Inner projections for two charged anyons with statistics parameter 1/2 in a trap, with screened Coulomb repulsion

Two anyons in a plane gain the phase exp(iπα), α = 1/2, on exchange, and their wavefunction vanishes at contact. They have H = ½(p₁² + p₂² + r₁² + r₂²) + V in oscillator units, with V = 5/(r + r³) at distance r. E is the second level with relative angular momentum α and an unexcited centre of mass.

Bounds are rounded outwards (lower ones down, upper ones up). Gaps come from the printed numbers.

Write the state as f(r) times the free r^(1/2) exp(−r²/4). On f, H = 5/2 + K + V, and means ⟨…⟩ have the weight r² exp(−r²/2). Here Krᵏ = k rᵏ − k(k + 1) rᵏ⁻², so Kr = −2/r + r, Kr² = −6 + 2r² and Kr³ = −12r + 3r³. Its levels are 0, 2, 4, 6, … ⟨Krᵏ⟩ = 0 and ⟨r⟩ = μ = 2√(2/π) ≈ 1.595769 give ⟨r⁻¹⟩ = (1/2)μ, ⟨r²⟩ = 3, ⟨r³⟩ = 4μ, ⟨r⁴⟩ = 15, ⟨r⁵⟩ = 24μ, ⟨r⁶⟩ = 105, ⟨r⁷⟩ = 192μ, ⟨r⁸⟩ = 945 and ⟨r⁹⟩ = 1920μ.

Schwarz's inequality gives V ≥ |g⟩⟨g|/⟨g²/V⟩ for any g. Choosing g = (K − ε)f makes this weaker repulsion solvable: it lifts as many of K's levels above ε as the quadratic form G = ⟨fg⟩ + ⟨g²/V⟩ has negative directions. Try f = 1 − (1/3)r², with Kf = 2 − (2/3)r² and 1/V = (r + r³)/5:
⟨f²⟩ = ⟨1 − (2/3)r² + (1/9)r⁴⟩ = 1 − 2 + 5/3 = 2/3
⟨(r + r³)f²⟩ = ⟨r + (1/3)r³ − (5/9)r⁵ + (1/9)r⁷⟩ = μ + (4/3)μ − (40/3)μ + (64/3)μ = (31/3)μ.
So G ≈ 3.2979(ε − 2)² − 0.66667(ε − 2), negative from 2.000 to 2.202. Hence E − 5/2 ≥ 2.202.

At ε = 3.041, one of two levels must be lifted:
f = 1 + 5.07r + 2.33r² − 2.07r³
g = −10.14/r − 17.021 + 14.49213r − 2.42553r² + 0.08487r³
⟨fg⟩ ≈ ⟨−10.14/r − 68.4308 − 95.43054r + 52.380439r² + 56.787566r³ − 35.219903r⁴ + 5.2185942r⁵ − 0.1756809r⁶⟩ ≈ −56.067
⟨g²/V⟩ ≈ ⟨20.56392/r + 69.037176 + 19.726729r − 19.793092r² + 57.336921r³ − 103.46854r⁴ + 59.84273r⁵ − 14.720609r⁶ + 1.6700586r⁷ − 0.082341892r⁸ + 0.0014405834r⁹⟩ ≈ 56.009.
G ≈ −0.058 < 0, so E − 5/2 ≥ 3.041. Bazley's projection on 2, 3, 4, 8 and 16 of K's eigenfunctions gives 2.397, 2.746, 2.907, 3.025 and 3.0401.

Building f from the first n of 1, r, r², …, with Rayleigh–Ritz in the same, encloses E − 5/2. Gaps are relative to V's shift of this level, about 1.04.
n | lower | upper | gap | time
3 | 2.71 | 3.19 | 46% | 50 ms
4 | 3.0419 | 3.0448 | 0.28% | 20 ms
6 | 3.044380 | 3.044445 | 0.0063% | 40 ms
8 | 3.044405 | 3.044442 | 0.0036% | 40 ms
12 | 3.04443845 | 3.04443859 | 1.3×10⁻⁵% | 70 ms
16 | 3.044438564 | 3.044438579 | 1.4×10⁻⁶% | 0.12 s
So 5.544438564 ≤ E ≤ 5.544438579.